A particle in a nonomino with one partition

· A B C · ·
D E F G H I

A to I are unit squares. A wall of zero thickness stands between E and F. Bound the lowest eigenvalue λ of the continuum −∇² in the lettered region, with ψ = 0 on its walls. Then bound the probabilities of some well-occupied squares.

Bounds, including those on probabilities, are rounded outwards (lower ones down, upper ones up). Gaps and the probabilities' ranges come from the printed bounds.

Enlarging the region lowers λ, so the enclosing 6×2 box gives λ ≥ π²(1/36 + 1/4) ≥ 2.741. Rounding it into a disc of the same area 9 also lowers it (Faber–Krahn), so λ ≥ 2.4048²π/9 ≥ 2.018. Along a wall-to-wall chord of length ℓ, the kinetic energy is at least π²/ℓ² per unit probability. Summed over the axis-parallel chords through a point, 1/ℓ² is 1/16 + 1/4 = 5/16 in F and G; 1/9 + 1/4 = 13/36 in A, B and C; 1/4 + 1/4 = 1/2 in E; 1/16 + 1 = 17/16 in H and I; 1/4 + 1 = 5/4 in D. So λ ≥ 5π²/16 ≥ 3.084.

The inscribed 2×2 rectangle BCFG gives λ ≤ π²/2 ≤ 4.935. A better trial state mixes the normalized ground states of three rectangles, each extended by zero: u₁ on BCFG (2×2, level 4.935), u₂ on FGHI (4×1, level 10.49) and u₃ on ABC (3×1, level 10.97). Where they overlap, (∫uᵢuⱼ, ∫∇uᵢ·∇uⱼ) is (0.360, 1.12) for u₁u₂; (0.486, 1.74) for u₁u₃. These are rounded to the safe side, and ψ = 10u₁ + u₂ + u₃ has ∫ψ² ≥ 118.92 and ∫|∇ψ|² ≤ 572.16, so λ ≤ 4.812.

Hersch's method gives each shared edge its own number p, and adds p∫ψ² over that edge to the energy on one side and −p∫ψ² on the other, which changes nothing in total. Each square then separates into intervals with these Robin coefficients at their ends (∞ at walls), and λ is at least the lowest square's level. The table gives each interval's two coefficients and its ground state, with rounded constants and coordinates measured within the square, and adds up the exact levels, each rounded down.

square | x ends: ground state | y ends: ground state | level ≥
A | (∞, −1.1): sinh(0.553x) | (1.4, ∞): sin(2.15(1−y)) | −0.31 + 4.61 = 4.30
B | (1.1, 0.1): cos(0.958x − 0.85) | (0.4, ∞): sin(1.79(1−y)) | 0.91 + 3.20 = 4.11
C | (−0.1, ∞): sin(1.50(1−x)) | (−0.3, ∞): sin(1.35(1−y)) | 2.26 + 1.82 = 4.08
D | (∞, −2.4): sinh(2.36x) | (∞, ∞): sin(πy) | −5.56 + 9.86 = 4.30
E | (2.4, ∞): sin(2.36(1−x)) | (∞, −1.4): sinh(1.14y) | 5.58 − 1.31 = 4.27
F | (∞, 0.1): sin(1.63x) | (∞, −0.4): sin(1.26y) | 2.66 + 1.59 = 4.25
G | (−0.1, 2.4): sin(1.06(1−x) + 0.42) | (∞, 0.3): sin(1.74y) | 1.12 + 3.03 = 4.15
H | (−2.4, 2.4): exp(−2.4x) | (∞, ∞): sin(πy) | −5.76 + 9.86 = 4.10
I | (−2.4, ∞): sinh(2.36(1−x)) | (∞, ∞): sin(πy) | −5.56 + 9.86 = 4.30

Hence λ ≥ 4.08, set by C. Subdividing tightens this. Each row below uses the optimal p on its grid for the lower bound, and Rayleigh–Ritz with piecewise biquadratic functions for the upper one. Graded parts grow as 1:3:5:… from both ends.

parts per side | numbers p | functions | lower | upper | gap/upper | time
1 | 9 | 19 | 4.16 | 4.58 | 9.2% | 9 ms
2 equal | 54 | 109 | 4.28 | 4.50 | 4.9% | 20 ms
4 equal | 252 | 505 | 4.36 | 4.48 | 2.7% | 40 ms
8 equal | 1080 | 2161 | 4.413 | 4.468 | 1.2% | 0.1 s
8 graded | 1080 | 2161 | 4.436 | 4.461 | 0.56% | 0.1 s
16 graded | 4464 | 8929 | 4.4514 | 4.4586 | 0.16% | 0.5 s

The certificate's 4.08 closes 72% of the gap between the chords' 3.084 and the upper bound 4.4586.

Add a potential ±v where the ground state has probability P. As a trial state it gives λ(±v) ≤ λ ± vP, so with λ ≤ 4.4586, Hersch's lower bounds on λ(+v) and λ(−v) confine P.

place | v | λ(+v) ≥ | λ(−v) ≥ | proved range of P | best trial state
B | 0.5 | 4.5799 | 4.3037 | 24.2% to 31.0% | 27.5%
G | 0.5 | 4.5698 | 4.3140 | 22.2% to 29.0% | 25.6%
F | 1 | 4.6559 | 4.2104 | 19.7% to 24.9% | 22.3%
C | 1 | 4.6507 | 4.2151 | 19.2% to 24.4% | 21.8%